Weighted clusters for the SU(4) Heisenberg model on the staggered dimer square lattice, J = (1, 0.2, 0.3)

SU(4) spins, each with four colours, sit on the infinite staggered dimer square lattice. Its 2D cell has two sites (A1, A2), and A2(−1,1) is A2 shifted by (−1,1) cells. Each cell's four bonds form three symmetry classes:
class 1, J₁ = 1: A1–A2 (making dimers)
class 2, J₂ = 0.2: A1–A2(−1,1) (making dimers)
class 3, J₃ = 0.3: A1–A2(−1,0), A1–A2(0,1) (making chains)
H = Σ J Pᵢⱼ counts each bond once. Pᵢⱼ swaps two sites' colours. Bound the ground-state energy per site, e.

Bounds are rounded outwards (lower ones down, upper ones up). Unless stated otherwise, gaps and percentages come from the printed numbers.

Let p₁, p₂, p₃ be the means of ⟨P⟩ over each class. Then e = 0.5 p₁ + 0.1 p₂ + 0.3 p₃. The contents of Young diagrams with at most four rows show p₁ ≥ −1 on a bond, p₃ ≥ −1 on a bond and p₁ + p₂ + 2p₃ ≥ −3 on a four-arm star (A1, A2, A2(−1,0), A2(0,1), A2(−1,1)). Multiplying by 0.4, 0.1 and 0.1 and summing gives e ≥ −0.8000.

Any state bounds e from above. These repeat a unit along the given cell vectors, perhaps with commuting or disjoint gates on top, so that interval arithmetic can evaluate them on the infinite lattice.
optimized unit | repeated by | e ≤
two unentangled spins | (1,0) (0,1) | 10⁻⁶
one 8-site cluster | (2,0) (1,−2) | −0.5152
two 8-site clusters joined by six 2-site gates | (3,−2) (1,2) | −0.5152

For Anderson's cluster bound, spread one cell's total couplings, 1 for p₁, 0.2 for p₂ and 0.6 for p₃, over the matching terms in a cluster, to make an operator W. Averaged over its symmetry copies, ⟨W⟩ = 2e in the ground state, so e ≥ λ/2 for its lowest eigenvalue λ. The weights can be tuned, and other terms added with weights that cancel over equivalent places, since neither changes that average. These are four of 28 clusters tried with tuned weights, each the best trade-off of bound and simplicity in its size range, except III, picked as a weaker contrast:
I, a square with two of its eight neighbours: A1, A2, A1(1,0), A2(0,1), A1(0,1), A2(1,0)
II, a class-2 bond with its six neighbours: A1, A2(−1,1), A2, A1(−1,1), A1(−1,0), A1(0,1), A2(−1,0), A2(0,1)
III, a class-1 bond with two of its six neighbours and four further sites: A1, A2, A1(1,−1), A2(−1,1), A1(−1,0), A1(0,1), A2(1,0), A2(0,−1)
IV, A1 with its four neighbours and five further sites: A1, A2(−1,1), A2, A1(−1,1), A2(−1,0), A2(0,1), A1(−1,0), A1(0,1), A1(1,0), A1(0,−1)

The table has certified lower bounds on e, with the number of free weights in brackets. The gap is from a row's best bound to the best trial state's energy, relative to 0.7402, that state's depth below the infinite-temperature energy 0.225.
cluster | sites | bonds by class | equal weights | tuned weights | added pair terms | added three-site terms | gap | seconds
I | 6 | 3+1+2 | −0.7009 | −0.7001 (1) | −0.6990 (2) | −0.6990 (4) | 25% | 0.2
II | 8 | 4+1+4 | −0.6525 | −0.6501 (1) | −0.6153 (2) | −0.6143 (4) | 13% | 0.5
III | 8 | 1+2+4 | −0.8310 | none free | none free | none free | 43% | 0.1
IV | 10 | 4+3+6 | −0.6429 | −0.6107 (5) | −0.5922 (14) | not run | 10% | 5
On IV, tuned weights close 25% of the gap from −0.6429 and added pair terms 14%. The 6 sites of I beat the 8 of III by 0.132.

Number the sites of IV from 1 to 10. Each row's terms share its weight evenly.
for | terms | equal weight | mean in a ground state of that W | tuned weight
p₁ | 1–3 | 0.25 | −0.942 | 0.4
p₁ | 2–4 | 0.25 | −0.986 | 0.14
p₁ | 5–7, 6–8 | 0.5 | −0.911 | 0.46
p₂ | 1–2 | 1/15 | 0.196 | 0.16
p₂ | 5–10, 6–9 | 2/15 | −0.725 | 0.04
p₃ | 1–5, 1–6 | 0.2 | −0.247 | 0.38
p₃ | 2–7, 2–8 | 0.2 | −0.488 | 0.08
p₃ | 3–9, 3–10 | 0.2 | −0.588 | 0.14
Equal weights let p₃ be −0.588 on 3–9 but −0.247 on the equivalent 1–5. Tuning gives these two terms the weights 0.070 and 0.19, and both means become −0.488 in a mixture of the tuned W's lowest states. For the Young diagrams [3,3,3,1], [3,3,2,2], [4,2,2,2], [4,3,2,1], [5,2,2,1], W's lowest levels are −1.2213, −1.2212, −1.2160, −1.2096, −1.1899, and no other sector goes below the least of them. With these rounded weights, interval Cholesky factorization proves W ≥ −1.2214, so e ≥ −0.6107.

That optimum still tells apart operators that the lattice makes equivalent. Added terms equalize the sets (a), (b) and (c) in turn, each the best of up to four tried, using eight of the nine further free weights.
set | added terms | mean just before its turn | weight
(a) | P on 1–7, 1–8 | 0.007 | 0.12
(a) | P on 1–9, 1–10 | −0.087 | 0.018
(a) | P on 2–5, 2–6 | −0.111 | 0.035
(a) | P on 3–5, 3–6 | −0.269 | −0.098
(a) | P on 4–7, 4–8 | −0.501 | −0.075
(b) | P on 1–4 | 0.175 | 0.011
(b) | P on 2–3 | 0.130 | −0.015
(b) | P on 7–10, 8–9 | 0.198 | 0.004
(c) | P on 5–6 | 0.272 | −0.007
(c) | P on 7–8 | 0.294 | 0.01
(c) | P on 9–10 | −0.025 | −0.003
The eight earlier weights are now 0.59, 0.279, 0.131, 0.161, 0.039, 0.33, 0.169, 0.101. With this rounding, W ≥ −1.1852, so e ≥ −0.5926, a gain of 0.0181. With unrounded weights, the three steps bring 98%, 1% and 1% of the gain. The table's −0.5922 comes from a separate certificate, with all 14 free weights tuned to seven decimals.

The best lower bound is the table's entry for IV with added pair terms, whose certificate isn't printed. So −0.5922 ≤ e ≤ −0.5152, which is 0.5152 to 0.5922 below the unentangled state's 0. Diagonalizing 8 sites with periods (2,0) (0,2) gives an uncertified −0.6106, which the lower bound rules out for the infinite lattice.
uncertified mean | optimum of cluster IV | best trial state | difference × coefficient in e
p₁ | −0.9059 | −0.9824 | −0.0383
p₂ | −0.1605 | 0.2858 | 0.0446
p₃ | −0.4105 | −0.1754 | 0.0705
The last column adds up to 0.0768, which differs from cluster IV's gap of 0.0770 owing to rounding.

Retuning cluster II, without added terms, at other values of J₂ gives these bounds, beside its uncertified means:
J₂ | e ≥ | p₁ | p₂ | p₃
−0.4 | −0.8058 | −0.93 | 0.75 | −0.64
−0.2 | −0.7334 | −0.95 | 0.70 | −0.63
0 | −0.6664 | −0.97 | 0.64 | −0.60
0.4 | −0.6787 | −0.89 | −0.75 | −0.28
0.6 | −0.7673 | −0.94 | −0.93 | −0.06
1 | −0.9577 | −0.96 | −0.97 | 0.02
Used as a trial state at another J₂, the original ground state has energy e + (0.5 p₂)(J₂ − 0.2), which can't be below that row's bound. Since e ≤ −0.5152, J₂ = −0.4 gives p₂ ≤ (−0.8058 + 0.5152)/(−0.3) ≤ 0.969.